Two bosons on a ring with two barriers

Two bosons (ħ = m = 1) move in the continuum on a ring of circumference 4, with −2 ≤ x ≤ 2, in the potential v(x) = χ[−1.25, −0.75] + 2χ[0.75, 1.25], where χ is 1 on its interval and 0 elsewhere. They have the softened dipolar repulsion w(r) = 0.5/(r² + 1)^(3/2) along the chord r = (4/π)|sin(πΔx/4)|. E is the lowest level without flux. What does a flux Φ of half a quantum do?

Bounds, including those on w and one-particle levels, are rounded outwards (lower ones down, upper ones up). Tabulated gaps come from the printed numbers.

The lowest one-particle levels are:
Φ | orbital | free wavenumber | energy to first order in v | certified at least
0 | 1 | 0 | 0 + 0.375 | 0.312
0 | 2, 3 | ±(1/2)π | 1.234 + 0.375 ± 0.338 | 1.269, 1.906
½ | 1, 2 | ±(1/4)π | 0.308 + 0.375 ± 0.122 | 0.533, 0.696
Dropping w gives E ≥ 2 × 0.312 = 0.624, and w ≥ w(4/π) ≥ 0.117 raises that to 0.741.

A preliminary trial state gives E ≤ 0.88. Bazley's inequality w ≥ P[P(w + c)⁻¹P]⁻¹P − c holds for any projection P and shift c > 0. If P keeps the orbital products with energy under the cutoff 0.88 + c, all others stay at or above 0.88, and a finite matrix gives the bound. For the orbitals (1,1) alone, ⟨w⟩ ≈ 0.256 would become 1/1.064 − 0.7 ≈ 0.240 at c = 0.7. The cutoff 1.58 keeps one state and gives 0.863. The final trial state's main configurations in the first eight orbitals have these uncertified weights.
orbitals | energy | in that matrix's lowest state | in the final trial state
(1,1) | 2 × 0.312 = 0.624 | 1.0000 | 0.9968
(2,2) | 2 × 1.269 = 2.538 | left out | 0.0025
(3,3) | 2 × 1.906 = 3.812 | left out | 0.0005
all others | – | under 0.0005 | 0.0002

Rayleigh–Ritz gives upper bounds, and gaps are relative to w's effect, 0.250.
c | cutoff | states | lower | upper | gap | time
0.7 | 1.58 | 1 | 0.863 | 0.881 | 7.2% | 20 ms
2 | 2.88 | 4 | 0.8724 | 0.8755 | 1.2% | 20 ms
10 | 10.88 | 14 | 0.87354 | 0.87366 | 0.048% | 20 ms
30 | 30.88 | 38 | 0.873547 | 0.873606 | 0.024% | 20 ms
At the fixed cutoff 10.88, c = 0.5 gives 0.872882, c = 5 gives 0.873489, c = 10 gives 0.873541 and c = 11 gives only the omitted states' 10.88 − 11 = −0.12. Altogether 0.873547 ≤ E ≤ 0.873606. Even without w, the enclosures of the orbital energies would leave a gap of 5.6×10⁻⁵.

The same method encloses the other state.
state | bound without w | main orbitals and weight | lower | upper | minus E
lowest level at Φ = ½ | 1.066 | (1,1), 96% | 1.334065 | 1.334099 | [0.460459, 0.460552]
The flux raises the ground state by between 0.460459 and 0.460552.

Other repulsions give:
w | ground state at Φ = 0 | at Φ = ½ | shift
0.05/(r² + 1)^(3/2) | [0.64979, 0.64986] | [1.09564, 1.09568] | [0.44578, 0.44589]
0.125/(r² + 1)^(3/2) | [0.68787, 0.68794] | [1.13737, 1.13741] | [0.44943, 0.44954]
0.25/(r² + 1)^(3/2) | [0.75063, 0.75070] | [1.20513, 1.20518] | [0.45443, 0.45455]
0.75/(r² + 1)^(3/2) | [0.99308, 0.99314] | [1.45487, 1.45492] | [0.46173, 0.46184]